Temple's inequality for a Coulomb-plus-linear potential in five dimensions

(a) A particle in five dimensions has H = −∇² + V with V = 9r − 6/r (ħ²/2m = 1). E₀ is its lowest energy with angular momentum ℓ = 1. Enclose E₀ from the mean and variance of H in simple states, with a proved bound on the next level.
(b) As in (a), with V = 9r − 10/r.
(c) As in (a), with V = 9r − 16/r.

Bounds are rounded outwards (lower ones down, upper ones up), ρ is rounded down, and energy variances are rounded up. Gaps and percentages come from the rounded numbers as printed.

(a) Writing ψ = rYf(r), with Y a spherical harmonic, makes f a radial function in 7 dimensions, with ∇²f = f″ + 6f′/r and weight r⁶.

Let E₁ be the next level in this sector. The Coulomb potential V₀ = −24/r has levels eₙ = −144/(n + 3)². Since
  r(V − V₀ − 127/5) = 9r² − 127r/5 + 18 = 9(r − 127/90)² + 71/900 ≥ 0
min–max gives E₁ ≥ −9 + 127/5 = 82/5.

If E₁ ≥ ρ, then (H − E₀)(H − ρ) ≥ 0, so a state of mean energy η < ρ and variance σ² gives Temple's bounds η − σ²/(ρ − η) ≤ E₀ ≤ η. Take ρ = 82/5.

For f = φ = r e^(−15r/4), (H + 225/16)f = (9r + 24/r − 6/r²)φ. Averaging over the normalized φ², ⟨rⁿ⁺¹⟩/⟨rⁿ⟩ = 2(n + 9)/15, so ⟨1/r⁴⟩ = 3375/1792, ⟨1/r³⟩ = 1125/896, ⟨1/r²⟩ = 225/224, ⟨1/r⟩ = 15/16, ⟨r⟩ = 6/5 and ⟨r²⟩ = 8/5. Then
  (f, (H + 225/16)f) = ⟨9r + 24/r − 6/r²⟩ = 54/5 + 45/2 − 675/112 = 15273/560
  ‖(H + 225/16)f‖² = ⟨81r² + 432 − 108/r + 576/r² − 288/r³ + 36/r⁴⟩ = 648/5 + 432 − 405/4 + 4050/7 − 10125/28 + 30375/448 = 238437/320
so η = −225/16 + 15273/560 = 3699/280 and σ² = 238437/320 − (15273/560)² < 1.29. Thus E₀ ≥ 3699/280 − 1.29/(82/5 − 3699/280) > 12.806.

So 12.806 ≤ E₀ ≤ 13.211, a gap of 5.0% of the kinetic energy (8.14). Numerically (uncertified) E₀ ≈ 13.1617. On the same scale the lower bound misses it by 4.4%, and the upper by 0.61%. With the numerical E₁ ≈ 20.01 for ρ, this state would give about 13.0210 (uncertified).

(b) The Coulomb potential V₀ = −24/r has levels eₙ = −144/(n + 3)². Since
  r(V − V₀ − 112/5) = 9r² − 112r/5 + 14 = 9(r − 56/45)² + 14/225 ≥ 0
min–max gives E₁ ≥ −9 + 112/5 = 67/5.

Take ρ = 67/5.

For f = φ = e^(−3r), (H + 9)f = (9r + 8/r)φ. Averaging over the normalized φ², ⟨rⁿ⁺¹⟩/⟨rⁿ⟩ = (n + 7)/6, so ⟨1/r²⟩ = 6/5, ⟨1/r⟩ = 1, ⟨r⟩ = 7/6 and ⟨r²⟩ = 14/9. Then
  (f, (H + 9)f) = ⟨9r + 8/r⟩ = 21/2 + 8 = 37/2
  ‖(H + 9)f‖² = ⟨81r² + 144 + 64/r²⟩ = 126 + 144 + 384/5 = 1734/5
so η = −9 + 37/2 = 19/2 and σ² = 1734/5 − (37/2)² = 91/20. Thus E₀ ≥ 19/2 − (91/20)/(67/5 − 19/2) = 25/3 > 8.333.

For f = (1 + 4r)φ with φ = e^(−4r), (H − 9)f = (36r² − 91r + 63 − 10/r)φ. Averaging over the normalized φ², ⟨rⁿ⁺¹⟩/⟨rⁿ⟩ = (n + 7)/8, so ⟨1/r²⟩ = 32/15, ⟨1/r⟩ = 4/3, ⟨r⟩ = 7/8, ⟨r²⟩ = 7/8, ⟨r³⟩ = 63/64 and ⟨r⁴⟩ = 315/256. Then
  ‖f‖² = ⟨16r² + 8r + 1⟩ = 14 + 7 + 1 = 22
  (f, (H − 9)f) = ⟨144r³ − 328r² + 161r + 23 − 10/r⟩ = 567/4 − 287 + 1127/8 + 23 − 40/3 = 127/24
  ‖(H − 9)f‖² = ⟨1296r⁴ − 6552r³ + 12817r² − 12186r + 5789 − 1260/r + 100/r²⟩ = 25515/16 − 51597/8 + 89719/8 − 42651/4 + 5789 − 1680 + 640/3 = 937/48
so η = 9 + (127/24)/22 = 4879/528 and σ² = (937/48)/22 − (127/528)² < 0.83. Thus E₀ ≥ 4879/528 − 0.83/(67/5 − 4879/528) > 9.040.

So 9.040 ≤ E₀ ≤ 9.241, a gap of 2.0% of the kinetic energy (10.1). Numerically (uncertified) E₀ ≈ 9.1920. On the same scale the lower bounds 8.333 and 9.040 miss it by 8.5% and 1.5%, and the upper bounds 9.500 and 9.241 by 3.0% and 0.49%. With the numerical E₁ ≈ 16.83 for ρ, the last state would give about 9.1312 (uncertified).

(c) The Coulomb potential V₀ = −30/r has levels eₙ = −225/(n + 3)². Since
  r(V − V₀ − 112/5) = 9r² − 112r/5 + 14 = 9(r − 56/45)² + 14/225 ≥ 0
min–max gives E₁ ≥ −225/16 + 112/5 = 667/80.

Take ρ = 25/3.

For f = φ = e^(−7r/2), (H + 49/4)f = (9r + 5/r)φ. Averaging over the normalized φ², ⟨rⁿ⁺¹⟩/⟨rⁿ⟩ = (n + 7)/7, so ⟨1/r²⟩ = 49/30, ⟨1/r⟩ = 7/6, ⟨r⟩ = 1 and ⟨r²⟩ = 8/7. Then
  (f, (H + 49/4)f) = ⟨9r + 5/r⟩ = 9 + 35/6 = 89/6
  ‖(H + 49/4)f‖² = ⟨81r² + 90 + 25/r²⟩ = 648/7 + 90 + 245/6 = 9383/42
so η = −49/4 + 89/6 = 31/12 and σ² = 9383/42 − (89/6)² = 851/252. Thus E₀ ≥ 31/12 − (851/252)/(25/3 − 31/12) = 503/252 > 1.996.

For f = (1 + 3r)φ with φ = e^(−9r/2), (H − 2)f = (27r² − 231r/4 + 151/4 − 7/r)φ. Averaging over the normalized φ², ⟨rⁿ⁺¹⟩/⟨rⁿ⟩ = (n + 7)/9, so ⟨1/r²⟩ = 27/10, ⟨1/r⟩ = 3/2, ⟨r⟩ = 7/9, ⟨r²⟩ = 56/81, ⟨r³⟩ = 56/81 and ⟨r⁴⟩ = 560/729. Then
  ‖f‖² = ⟨9r² + 6r + 1⟩ = 56/9 + 14/3 + 1 = 107/9
  (f, (H − 2)f) = ⟨81r³ − 585r²/4 + 111r/2 + 67/4 − 7/r⟩ = 56 − 910/9 + 259/6 + 67/4 − 21/2 = 155/36
  ‖(H − 2)f‖² = ⟨729r⁴ − 6237r³/2 + 85977r²/16 − 37905r/8 + 35737/16 − 1057/(2r) + 49/r²⟩ = 560 − 2156 + 66871/18 − 88445/24 + 35737/16 − 3171/4 + 1323/10 = 5011/720
so η = 2 + (155/36)/(107/9) = 1011/428 and σ² = (5011/720)/(107/9) − (155/428)² < 0.455. Thus E₀ ≥ 1011/428 − 0.455/(25/3 − 1011/428) > 2.285.

So 2.285 ≤ E₀ ≤ 2.363, a gap of 0.55% of the kinetic energy (14.1). Numerically (uncertified) E₀ ≈ 2.3301. On the same scale the lower bounds 1.996 and 2.285 miss it by 2.4% and 0.32%, and the upper bounds 2.584 and 2.363 by 1.8% and 0.23%. With the numerical E₁ ≈ 11.60 for ρ, the last state would give about 2.3129 (uncertified).